Building Bazley's bound for ¹A′, ³A′ and ³A″ in BLiH⁷⁺ (isosceles triangle with apex angle 90°, R = 0.8 bohr)

Two electrons move in the continuum around fixed nuclei: B and H are each a distance R from Li, at an angle of 90°, where R = 0.8. In atomic units Ĥ = h₁ + h₂ + 1/r₁₂, with h = −∇²/2 − 5/r_B − 3/r_Li − 1/r_H. Energies omit the nuclear repulsion, 3/0.8 + 15/0.8 + 5/1.1314 ≈ 26.919. The point group is Cs, with B at (0.37, 0, 0), Li at (−0.41, −0.19, 0) and H at (−0.60, 0.58, 0). In each of the sectors ¹A′ (totally symmetric), ³A′ and ³A″ (transforming like z), the levels are E₀ ≤ E₁ ≤ …, with each multiplet counted once. Which configurations carry the lower bound on E₀?

Bounds are rounded outwards (lower ones down, upper ones up). Gaps and percentages come from the printed numbers.

The states of h below −2.05 are counted by the eigenvalues above 1 of its Birman–Schwinger kernel. Expanding that in 1950 Sturmians, with a bound on the rest, shows that eigenvalue number 30 is at most 0.965, so there are only 29: 19×a′ + 10×a″. Gaussian orbitals |i⟩ approximate those, and 5×a′ + 2×a″ more, marked °, allow for correlation. Bounds on their residuals prove h ≥ Σ eᵢ|i⟩⟨i| − 2.05(1 − P), where P projects on all 36. These are the main ones used below, with their radius about the centre of charge, their mean inverse distance from each kind of centre (which shows where they sit) and their e:

orbital | √⟨r²⟩ | ⟨1/r_B⟩ | ⟨1/r_Li⟩ | ⟨1/r_H⟩ | e
1a′ | 0.477 | 4.86 | 1.38 | 0.92 | −17.310
2a′ | 0.633 | 1.64 | 3.22 | 1.28 | −11.186
3a′ | 0.870 | 1.35 | 1.27 | 1.39 | −7.406
1a″ | 0.876 | 1.43 | 1.21 | 0.90 | −7.076
4a′ | 1.2 | 1.36 | 0.88 | 0.72 | −6.027
5a′ | 1.1 | 1.24 | 1.30 | 0.98 | −5.092
7a′ | 1.5 | 0.89 | 1.03 | 0.71 | −4.459
2a″ | 1.3 | 0.97 | 0.99 | 0.83 | −4.452
4a″ | 1.9 | 0.73 | 0.67 | 0.56 | −3.550
10a′ | 2.3 | 0.69 | 0.53 | 0.47 | −3.122
10a″ | 3.2 | 0.45 | 0.42 | 0.37 | −2.120
20a′° | 1.4 | 2.17 | 1.31 | 0.92 | −1.422
21a′° | 1.2 | 2.71 | 2.34 | 0.93 | −0.821
23a′° | 1.4 | 3.03 | 1.62 | 0.96 | −0.270
12a″° | 1.5 | 2.01 | 1.15 | 0.79 | −0.078

Without repulsion a configuration has its bare energy, the sum of its e. A state with an electron outside P is only known to lie above −17.310 − 2.05 = −19.360, a ceiling on every bound from these orbitals. Bazley's projection restores part of the repulsion: by Cauchy–Schwarz, 1/r₁₂ is at least the operator that is (Q r₁₂ Q)⁻¹ on a set Q of configurations and 0 elsewhere, so that replacement lowers every level. A bound is set either by an eigenvalue of the matrix inside Q or by something left outside. Q starts from the lowest configuration. Each later step adds the lowest one outside if that holds the bound down, and otherwise the one that gains most at that step. The first few give a certificate: with their bare energies D on a diagonal and a rounded matrix M ≥ Q r₁₂ Q, completing squares in D + M⁻¹ − x leaves as many negative ones as there are eigenvalues below x. That is done with the exact M⁻¹ and shown rounded, without terms under 0.0005, and rounding M and x can leave it a little below the table's row for the same configurations. The conclusions use each table's last row, and not these short certificates.

¹A′ has 24·25/2 (a′⊗a′) + 12·13/2 (a″⊗a″) = 378 configurations. From above, 256 correlated Gaussians give −31.7416, which leaves 2.8784 to recover from bare (1a′)².

added to Q | its bare energy | bound set by | E₀ ≥ | recovered
(1a′)² | −17.310 − 17.310 = −34.620 | Q's matrix | −32.426 | 76.2%
1a′ 2a′ | −17.310 − 11.186 = −28.496 | Q's matrix | −32.362 | 78.4%
1a′ 4a′ | −17.310 − 6.027 = −23.337 | Q's matrix | −32.319 | 79.9%
1a′ 23a′° | −17.310 − 0.270 = −17.580 | Q's matrix | −32.300 | 80.6%
1a′ 20a′° | −17.310 − 1.422 = −18.732 | Q's matrix | −32.275 | 81.5%
1a′ 10a′ | −17.310 − 3.122 = −20.432 | Q's matrix | −32.241 | 82.7%
1a′ 21a′° | −17.310 − 0.821 = −18.131 | Q's matrix | −32.227 | 83.1%
all 378 |  | Q's matrix | −32.025 | 90.2%

For the first three, with x = −32.327:

rows of M | rows of M⁻¹, to four decimals | diagonal of D + M⁻¹ − x
0.457  −0.116  −0.107 | 2.3183  0.3181  0.2110 | 0.0253
−0.116  0.795  0.076 | 0.3181  1.3102  −0.0618 | 5.1412
−0.107  0.076  1.061 | 0.2110  −0.0618  0.9682 | 9.9582

The quadratic form is about 9.958(v₃ + 0.021v₁ − 0.006v₂)² + 5.141(v₂ + 0.062v₁)² + 0.0010v₁². Outside Q nothing is below 1a′ 3a′ at −24.716, so E₀ ≥ −32.327, against the table's −32.319.

³A′ has 24·23/2 (a′⊗a′) + 12·11/2 (a″⊗a″) = 342 configurations. From above, 256 correlated Gaussians give −27.2269, which leaves 1.2691 to recover from bare 1a′ 2a′.

added to Q | its bare energy | bound set by | E₀ ≥ | recovered
1a′ 2a′ | −17.310 − 11.186 = −28.496 | Q's matrix | −27.380 | 87.9%
1a′ 5a′ | −17.310 − 5.092 = −22.402 | Q's matrix | −27.365 | 89.1%
2a′ 4a′ | −11.186 − 6.027 = −17.213 | Q's matrix | −27.355 | 89.9%
2a′ 20a′° | −11.186 − 1.422 = −12.608 | Q's matrix | −27.348 | 90.5%
2a′ 5a′ | −11.186 − 5.092 = −16.278 | Q's matrix | −27.341 | 91.0%
2a′ 10a′ | −11.186 − 3.122 = −14.308 | Q's matrix | −27.335 | 91.5%
1a′ 7a′ | −17.310 − 4.459 = −21.769 | Q's matrix | −27.330 | 91.9%
all 342 |  | Q's matrix | −27.273 | 96.4%

For the first three, with x = −27.357:

rows of M | rows of M⁻¹, to four decimals | diagonal of D + M⁻¹ − x
0.897  −0.128  −0.109 | 1.1433  0.1232  0.0897 | 0.0043
−0.128  1.183  0.007 | 0.1232  0.8586  0.0054 | 5.8136
−0.109  0.007  1.379 | 0.0897  0.0054  0.7322 | 10.8762

The quadratic form is about 10.876(v₃ + 0.008v₁)² + 5.814(v₂ + 0.021v₁)² + 0.0010v₁². Outside Q nothing is below 1a′ 3a′ at −24.716, so E₀ ≥ −27.357, against the table's −27.355.

³A″ has 24·12 (a′⊗a″) = 288 configurations. From above, 256 correlated Gaussians give −23.1398, which leaves 1.2462 to recover from bare 1a′ 1a″.

added to Q | its bare energy | bound set by | E₀ ≥ | recovered
1a′ 1a″ | −17.310 − 7.076 = −24.386 | Q's matrix | −23.311 | 86.3%
1a′ 4a″ | −17.310 − 3.550 = −20.860 | Q's matrix | −23.285 | 88.3%
1a′ 12a″° | −17.310 − 0.078 = −17.388 | Q's matrix | −23.272 | 89.4%
1a′ 10a″ | −17.310 − 2.120 = −19.430 | Q's matrix | −23.256 | 90.7%
1a′ 2a″ | −17.310 − 4.452 = −21.762 | Q's matrix | −23.247 | 91.4%
1a″ 4a′ | −7.076 − 6.027 = −13.103 | Q's matrix | −23.237 | 92.2%
2a′ 2a″ | −11.186 − 4.452 = −15.638 | Q's matrix | −23.233 | 92.5%
all 288 |  | Q's matrix | −23.188 | 96.1%

For the first three, with x = −23.274:

rows of M | rows of M⁻¹, to four decimals | diagonal of D + M⁻¹ − x
0.931  −0.220  −0.092 | 1.1227  0.1548  0.1212 | 0.0107
−0.220  1.790  −0.248 | 0.1548  0.5969  0.1388 | 3.0109
−0.092  −0.248  1.169 | 0.1212  0.1388  0.8944 | 6.7804

The quadratic form is about 6.780(v₃ + 0.018v₁ + 0.020v₂)² + 3.008(v₂ + 0.051v₁)² + 0.0008v₁². Outside Q nothing is below 1a′ 2a″ at −21.762, so E₀ ≥ −23.274, against the table's −23.272.

Taking out of the full Q every configuration with an orbital of one symmetry lowers the bounds by:

orbitals | ¹A′ | ³A′ | ³A″
a′ | 2.595 (to bare (1a′)²) | 1.223 (to bare 1a′ 2a′) | 1.198 (to bare 1a′ 1a″)
a″ | 0.033 | 0.004 | 1.198 (to bare 1a′ 1a″)

The full bounds took 31 s. In the vector that attains each (uncertified), the slack comes from the projected repulsion and from replacing h by e. Those two parts reach from the unrounded bound up to that vector's own true energy, and so need not add up to the gap to the Gaussians' upper bound. That gap is also given relative to the ionization energy (the ion's ground energy, from a separate trial function, less this level's upper bound: −17.288 + 31.741 = 14.453 for ¹A′, −17.288 + 27.226 = 9.938 for ³A′, −17.288 + 23.139 = 5.851 for ³A″).

sector | leading weights | true − projected repulsion | ⟨h₁ + h₂⟩ − bare | gap
¹A′ | (1a′)² 0.988, 1a′ 2a′ 0.0075, 1a′ 4a′ 0.0014 | 2.7537 − 2.4946 = 0.2591 | 0.0480 | 0.2834 (2.0%)
³A′ | 1a′ 2a′ 0.997, 1a′ 5a′ 0.00075 | 1.2242 − 1.2067 = 0.0175 | 0.0305 | 0.0461 (0.46%)
³A″ | 1a′ 1a″ 0.989, 1a′ 4a″ 0.0044, 1a′ 2a″ 0.0037 | 1.1844 − 1.1581 = 0.0263 | 0.0270 | 0.0482 (0.82%)